Moment hierarchy for the mixed-spin (1/2, 1) Heisenberg model on the two-sublattice square lattice

Spins 1/2 (A sites) and 1 (B sites) sit on the infinite square lattice. Its 2D cell has two sites (A, B), and B(1,0) is B shifted by (1,0) cells. Each cell's four bonds are equivalent, with J = 1: A–B, A–B(1,0), A–B(0,1), A–B(1,1).
H = Σ J Sᵢ·Sⱼ counts each bond once, with ħ = 1. Bound the ground-state energy per site, e.

Bounds and proved ranges are rounded outwards (lower ends down, upper ends up). Gaps and percentages come from the printed numbers.

Let c be the mean of ⟨S·S⟩ over the bonds. Then e = 2c. Squares give a first bound. Their four-spin terms cancel by S×S = iS, and an unbonded pair is given its extreme S·S.
Let S be A's spin, and L the sum over B, B(1,0), B(0,1), B(1,1). For U = −5S − 0.5 L + iS×L and V = 2.5 + S·L,
  0 ≤ U†·U + V² = 25 + 18S·L + L².
On average S·L = 4c and L² ≤ 20, so 72c ≥ −45.
Multiplying by 1/36 gives e ≥ −1.2500.

Any state bounds e from above. These repeat a unit along the given cell vectors, perhaps with commuting or disjoint gates on top, so that interval arithmetic can evaluate them on the infinite lattice.
optimized unit | repeated by | e ≤
two unentangled spins | (1,0) (0,1) | −1 + 10⁻⁶
two spins with 4 commuting gates exp(−iθSᶻSᶻ), one a bond, in local axes | (1,0) (0,1) | −1.1799
two 12-site clusters | (4,0) (1,3) | −1.1435
two 12-site clusters joined by eight 3-site gates | (3,0) (0,4) | −1.1959

The matrix ⟨P†Q⟩ over any list of operators is positive semidefinite in every state. A ground state averaged over symmetries keeps its energy, so entries can be equated under translations and 8 point operations, and many vanish or coincide by spin symmetries and time reversal. Optimizing over the remaining entries, or moments, is a semidefinite program, whose dual certificate is verified in interval arithmetic. Lists are centred on A and B, with 1 included, and reach is the sum of an operator's sites' distances from the centre, in bonds. For example, with A, B, B(1,0) as sites 0 to 2, the matrix's real part, summed over components, includes
P \ Q | S₀ | S₁ | S₂ | iS₀×S₁ | iS₀×S₂
S₀ | 3/4 | c | c | −c | −c
S₁ | c | 2 | ⟨S₁·S₂⟩ | c | 0
S₂ | c | ⟨S₁·S₂⟩ | 2 | 0 | c
iS₀×S₁ | −c | c | 0 | 1 − (1/2)c | (1/2)⟨S₁·S₂⟩
iS₀×S₂ | −c | 0 | c | (1/2)⟨S₁·S₂⟩ | 1 − (1/2)c

rung | operators added (how many at each centre) | moments | e ≥ | relative gap to −1.1959 | seconds
1 | Sᵢ to reach 1 (5+5) | 5 | −2.4495 | 105% | <0.1
2 | Sᵢ to reach 6 (85+85) | 75 | −2.4495 | 105% | <0.1
3 | Sᵢ·Sⱼ on bonds to reach 5 (36+36) | 119 | −1.5448 | 29% | 0.1
4 | Sᵢ×Sⱼ on bonds to reach 7 (64+64) | 274 | −1.2854 | 7.5% | 0.5
5 | rank-2 SᵢSⱼ on bonds to reach 5 (36+36) | 274 | −1.2854 | 7.5% | 0.5
6 | products of spins two steps apart to reach 4 (138+138) | 860 | −1.2225 | 2.2% | 2
7 | three-spin products to reach 3 (72+72) | 1334 | −1.2160 | 1.7% | 3
8 | Sᵢ to reach 7 (113+113); Sᵢ·Sⱼ on bonds to reach 15 (256+256); Sᵢ×Sⱼ on bonds to reach 11 (144+144); rank-2 SᵢSⱼ on bonds to reach 15 (256+256); products of spins two steps apart to reach 8 (474+474); three-spin products to reach 5 (136+136) | 5046 | −1.2145 | 1.6% | 160
Rank 2 is the symmetric traceless part of the tensor product, and pairs two steps apart get all three products. Three-spin products live on connected triples, as Sᵢ(Sⱼ·Sₖ) and Sᵢ·(Sⱼ×Sₖ). The levels of a four-arm star require 4c ≥ −2.5, but rungs 1, 2, 3, 4 and 5 have −4.899, −4.899, −3.090, −2.571 and −2.571. Rung 6 has −2.445.

Starting from rung 7's −1.2160, each group of operators is either dropped or extended by one shell, and the extensions' gains were used to choose rung 8:
operators | e ≥ if dropped | next reach (how many) | moments | e ≥ if extended
Sᵢ | −1.2242 | 7 (113+113) | 1503 | −1.2160
Sᵢ·Sⱼ on bonds | −1.2164 | 7 (64+64) | 1416 | −1.2160
Sᵢ×Sⱼ on bonds | −1.2325 | 9 (100+100) | 1532 | −1.2158
rank-2 SᵢSⱼ on bonds | −1.2160 | 7 (64+64) | 1416 | −1.2160
products of spins two steps apart | −1.2199 | 6 (282+282) | 1810 | −1.2153
three-spin products | −1.2225 | 4 (88+88) | 1459 | −1.2159
Dropping Sᵢ×Sⱼ on bonds costs most, 0.0165 or 82% of that rung's gap. Of the extensions that were run, that of products of spins two steps apart gains most, 0.0007 or 3.5% of that rung's gap. Adding Sᵢ·Sⱼ on bonds gained 0.9047 at first, but only 0.0004 of that is lost by dropping them now.

Rung 8 raises the −1.2500 worked out above to −1.2145, with a separate certificate that isn't printed. So −1.2145 ≤ e ≤ −1.1959, which is 0.1959 to 0.2145 below the unentangled state's −1. Quantum Monte Carlo on 968 sites at temperature 1/20 gives an uncertified −1.2065 ± 0.0002, 43% of the way from the lower bound to the upper. Minimizing and maximizing a mean under rung 7 and e ≤ −1.1959 bounds it too.
symmetry-averaged mean | rung 8, uncertified | proved range
S·S on A–A(1,0) (2 steps) | 0.215 | 0.180 to 0.237
S·S on A–A(1,1) (2 steps) | 0.195 | 0.146 to 0.229
S·S on A–B(−1,0) (3 steps) | −0.402 | −0.477 to −0.305
S·S on A–B(−1,−1) (3 steps) | −0.389 | −0.497 to −0.242
S·S on A–A(2,0) (4 steps) | 0.177 | 0.078 to 0.246